Handy–Bessis bounds for the potential −2/r − 2r inside a hard wall at r = 3 (three dimensions, ℓ = 0)

A particle in three dimensions has H = p² + V(r) inside a hard wall at r = 3, with V = −2/r − 2r and ħ = 2m = 1. Its angular momentum is ℓ = 0. Bound the lowest level of this sector, E₀.

Bounds, including derived ones, are rounded outwards (lower ones down, upper ones up). Widths and widening factors come from the printed numbers.

The reduced radial function u obeys −u″ + Uu = Eu, with U = V, and vanishes at the origin like r. The lowest state has no node, so μₜ = ∫rᵗ Gu dr, with G = r, are the moments of a positive measure. For a test function Gh, (H − E)Gh = GR with
  R = −h″ − 2r⁻¹h′ + (−2r − 2r⁻¹ − E)h.
At E = E₀, ∫GRu dr = −σh(3), where σ = r |u′| at r = 3. Taking h = rᵗ gives
  −2μₜ₊₁ − Eμₜ − 2μₜ₋₁ − t(t + 1)μₜ₋₂ + σ·3ᵗ = 0
With μ₀ = 1, in terms of E, μ₁ and μ₋₁,
  σ = E + 2μ₁ + 2μ₋₁
  μ₂ = −1 + 1.5E + 3μ₁ − 0.5Eμ₁ + 2μ₋₁
  μ₃ = −3 + 5E − 0.75E² + 8μ₁ − 1.5Eμ₁ + 0.25E²μ₁ + 9μ₋₁ − Eμ₋₁
  μ₄ = 1 + 13.5E − 2.5E² + 0.375E³ + 18μ₁ − 3.5Eμ₁ + 0.75E²μ₁ − 0.125E³μ₁ + 25μ₋₁ − 4.5Eμ₋₁ + 0.5E²μ₋₁

Their Hankel matrix must be positive, also when weighted by 3r⁻¹ − 1. For instance,
  μ₂ − μ₁² = −1 + 1.5E + 3μ₁ − 0.5Eμ₁ + 2μ₋₁ − μ₁² ≥ 0
  μ₁μ₃ − μ₂² = −1 + 3E − 2.25E² + 3μ₁ − 5Eμ₁ + 0.75E²μ₁ + 4μ₋₁ − 6Eμ₋₁ − μ₁² + 1.5Eμ₁² − 3μ₁μ₋₁ + Eμ₁μ₋₁ − 4μ₋₁² ≥ 0
Where that fails, some h has R > 0 and is not negative at a wall, which the integral above forbids at E₀. At E = −4.6,
  h = −r³ + 5r² − 8.6r + 8
  h′ = −3r² + 10r − 8.6
  h″ = −6r + 10
  R = 2r⁴ − 14.6r³ + 42.2r² − 53.56r + 24 + 1.2r⁻¹
R is positive for 0 < r < 3, with minimum 0.21 at r ≈ 1.39. As h > 0 too, the local energy E + R/h exceeds E, and E₀ > −4.6 (Barta).
At E = −3.67,
  h = −r⁵ + 500r⁴ − 4100r³ + 11400r² − 15900r + 15560
  h′ = −5r⁴ + 2000r³ − 12300r² + 22800r − 15900
  h″ = −20r³ + 6000r² − 24600r + 22800
  R = 2r⁶ − 1003.67r⁵ + 10037r⁴ − 38817r³ + 71838r² − 63073r + 20505.2 + 680r⁻¹
R is positive for 0 < r < 3, with minimum 42 at r ≈ 2.28. Also h > 0, so E₀ > −3.67.
At E = −2.7,
  h = −r³ + 50r − 122.7
  h′ = −3r² + 50
  h″ = −6r
  R = 2r⁴ − 2.7r³ − 98r² + 392.4r − 431.29 + 145.4r⁻¹
R is positive for 0 < r < 3, with minimum 1.0 at r ≈ 0.781. Here h(3) = 0.3, and h changes sign just inside the wall. Kept only where h < 0, so that hR < 0, the test function is a trial state of energy below E, so E₀ < −2.7.
At E = −3.57,
  h = −r⁵ + 41.5r³ − 139.5r² + 214r − 263.8
  h′ = −5r⁴ + 124.5r² − 279r + 214
  h″ = −20r³ + 249r − 279
  R = 2r⁶ − 3.57r⁵ − 81r⁴ + 457.155r³ − 1009.015r² + 1072.58r − 532.766 + 99.6r⁻¹
R is positive for 0 < r < 3, with minimum 0.22 at r ≈ 1.68. Here h(3) = 0.2, and h changes sign just inside the wall, so E₀ < −3.57.
The table has the best bounds found as more moments are used, each with an exactly checked h. Diagonalization guides the search for E. The interval's width is relative to the first excitation energy in this sector, E₁ − E₀ ≈ 2.86.

moments up to | matrix size | E₀ | width | seconds
r² | 2 | none | — | 0.02
r⁴ | 3 | [−4.4, −2.9] | 0.52 | 0.04
r⁶ | 4 | [−3.646, −3.577] | 0.024 | 0.04
r⁸ | 5 | [−3.5968, −3.5949] | 6.6×10⁻⁴ | 0.05
r¹⁰ | 6 | [−3.59603, −3.59541] | 2.2×10⁻⁴ | 0.05
r¹² | 7 | [−3.595723, −3.5957112] | 4.1×10⁻⁶ | 0.06
r¹⁴ | 8 | [−3.59571614, −3.59571606] | 2.8×10⁻⁸ | 0.08

With moments up to r⁶: leaving out the matrix weighted by 3r⁻¹ − 1 widens the interval to [−3.69, −2.5], by a factor of 17.

E₀ is concave in the coefficient of r⁻¹ in V, with slope ⟨r⁻¹⟩. The same method gives E₀ ≥ −3.7535928 at −2.2 and E₀ ≥ −3.4438467 at −1.8. The chords to E₀ ≤ −3.59571606 at −2 put ⟨r⁻¹⟩ in [0.759, 0.790], and diagonalization gives 0.774.

Let E* be the lowest level for ℓ = 1. With test functions r² h, and now μₜ = ∫rᵗ r² u dr and σ = r² |u′| at r = 3,
  R = −h″ − 4r⁻¹h′ + (−2r − 2r⁻¹ − E)h
  −2μₜ₊₁ − Eμₜ − 2μₜ₋₁ − t(t + 3)μₜ₋₂ + σ·3ᵗ = 0
  σ = E + 2μ₁ + 2μ₋₁
  μ₂ = −1 + 1.5E + 3μ₁ − 0.5Eμ₁ + μ₋₁
  μ₃ = −5 + 5E − 0.75E² + 8μ₁ − 1.5Eμ₁ + 0.25E²μ₁ + 9μ₋₁ − 0.5Eμ₋₁
At E = −2.65,
  h = −r⁵ + 20r⁴ − 106r³ + 211r² − 260r + 366.04
  h′ = −5r⁴ + 80r³ − 318r² + 422r − 260
  h″ = −20r³ + 240r² − 636r + 422
  R = 2r⁶ − 42.65r⁵ + 267r⁴ − 702.9r³ + 731.15r² + 64.92r − 619.994 + 307.92r⁻¹
R is positive for 0 < r < 3, with minimum 0.087 at r ≈ 2.10. Also h > 0, so E* > −2.65.
At E = −2.57,
  h = −r⁵ − 400r⁴ + 2500r³ − 4130r² + 5000r − 12685
  h′ = −5r⁴ − 1600r³ + 7500r² − 8260r + 5000
  h″ = −20r³ − 4800r² + 15000r − 8260
  R = 2r⁶ + 797.43r⁵ − 6026r⁴ + 15525r³ − 14414.1r² + 1480r − 1300.45 + 5370r⁻¹
R is positive for 0 < r < 3, with minimum 8.8 at r ≈ 2.51. Here h(3) = 2, and h changes sign just inside the wall, so E* < −2.57.
Moments up to r¹⁴ put E* in [−2.60958872, −2.60958863], and E* − E₀ in [0.98612734, 0.98612751].